Moment bounds for a triangle of two-orbital ions with six electrons

The cluster has six orbitals and six electrons, with model parameters in eV:
- ions A, B and C: orbitals a and b at ε = 0, with a raised by 0.3; U = 2.5, J = 0.5
Each atom has Σ εᵢnᵢ + U Σ nᵢ↑nᵢ↓, plus Kanamori's (U − 5J/2)nᵢnⱼ − 2J Sᵢ·Sⱼ + J(c†ᵢ↑c†ᵢ↓cⱼ↓cⱼ↑ + h.c.) for each pair of its orbitals. The hopping −t Σσ (c†ᵢσ cⱼσ + h.c.) has t = 0.2 for A(a)–B(a), B(a)–C(a) and A(a)–C(a).

E(S) is this finite model's lowest energy with total spin S, measured from 3.9 eV, the rounded minimum without hopping. Do high-degree operators on single atoms or bilinears between atoms give the better lower bound?

Bounds are rounded outwards (lower ones down, upper ones up, after a tiny safety margin that can shift even round values). Gaps and percentages come from the printed numbers, and those marked ≤ are rounded up.

Writing n(s) for n electrons with spin s, the interacting atoms have these lowest energies at and near their fillings:
- A, B and C: 1(1/2) at 0; 2(0) at 2.217; 2(1) at 1.3; 3(1/2) at 5.3

Without hopping, a lowest state has 2(1) on A, 2(1) on B and 2(1) on C, at 1.3 + 1.3 + 1.3. With it, numerical eigenvectors give E(0) ≤ −0.07870, E(1) ≤ −0.06661, E(2) ≤ −0.04156 and E(3) ≤ 0.0001. For certified lower bounds we minimize ⟨H⟩ over symmetric moments that make ⟨X†Y⟩ positive semidefinite for X and Y in one list for the whole cluster, in a state annihilated by Σnᵢ − 6, by the total Sᶻ − S and S⁺, and by operators that lead to an impossible sector. The list always has 1, c, c† and the bilinears within each atom.

One route adds the bilinears between atoms, which gives the D, Q and G conditions. The other makes each interacting atom's density matrix positive, and adds the spin-½ parts of its cubic operators c†cc and quintic ones c†c†ccc, with adjoints, in which just one orbital, a hopping one, appears an odd number of times. For example, with A's orbitals numbered in order, the commutator of c₁↑ with that atom's energy is 0.3c₁↑ + 2.5n₁↓c₁↑ + n₂↑c₁↑ + 1.5n₂↓c₁↑ − 0.5S⁻₂c₁↓ + 0.5c†₁↓c₂↓c₂↑. Spin dressing adds Sᶻc↑ + S⁻c↓, with an ion's spin and another atom's hopping electron.

constraints | moments for each S | seconds | E(0) ≥ | E(1) ≥ | E(2) ≥ | gap/|E(0)|
atomic density matrices | 20, 35, 35 | 0.1 | −0.601 | −0.601 | −0.384 | 664%
those + cubic | 34, 63, 63 | 0.2 | −0.1199 | −0.1064 | −0.0582 | 52%
those + cubic + quintic | 64, 123, 123 | 0.3 | −0.1173 | −0.1049 | −0.0581 | 49%
DQG | 27, 52, 52 | 0.2 | −0.0889 | −0.0738 | −0.04157 | 13%
DQG + atomic density matrices | 30, 57, 57 | 0.2 | −0.0888 | −0.0738 | −0.04157 | 13%
both routes | 70, 137, 137 | 0.4 | −0.0870 | −0.0737 | −0.04157 | 11%
both + spin dressing | 88, 177, 177 | 0.5 | −0.07898 | −0.06741 | −0.04157 | 0.36%

For the singlet, which hopping takes down to −0.0787 eV, the atomic route leaves 3.8 times the gap that DQG does. The trial states put the triplet 12.09 meV above the singlet, and the table proves at least 11.29 meV. These are some uncertified optimal moments for S = 0, each rounded on its own, where a hop is Σσ (c†c + h.c.).

mean of | first row | with cubic | DQG | last row | trial state, symmetrized
electrons in A(a) | 1.000 | 1.000 | 1.000 | 1.000 | 1.000
electrons in A(b) | 1.000 | 1.000 | 1.000 | 1.000 | 1.000
spin squared on A | 2.000 | 1.966 | 1.972 | 1.978 | 1.979
hop A(a)–B(a) | 1.000 | 0.389 | 0.290 | 0.260 | 0.258
spin product of A and B | −1.000 | −0.983 | −0.986 | −0.989 | −0.989

Scaling every hopping changes the comparison as follows, leaving out rows with a trial energy above −0.005 eV.

S | factor | E(S) ≤ | with cubic | gap | DQG | gap
0 | 0.5 | −0.0199 | −0.0306 | 54% | −0.0226 | 14%
0 | 2 | −0.3009 | −0.445 | 48% | −0.3349 | 11%
0 | 4 | −1.0472 | −1.420 | 36% | −1.1290 | 7.8%
1 | 0.5 | −0.0166 | −0.0267 | 61% | −0.0185 | 11%
1 | 2 | −0.2640 | −0.412 | 56% | −0.2918 | 11%
1 | 4 | −0.9797 | −1.375 | 40% | −1.0646 | 8.7%
2 | 0.5 | −0.010099 | −0.0139 | 38% | −0.010100 | ≤0.01%
2 | 2 | −0.18277 | −0.2584 | 41% | −0.18278 | ≤0.01%
2 | 4 | −0.83755 | −1.002 | 20% | −0.83756 | ≤0.01%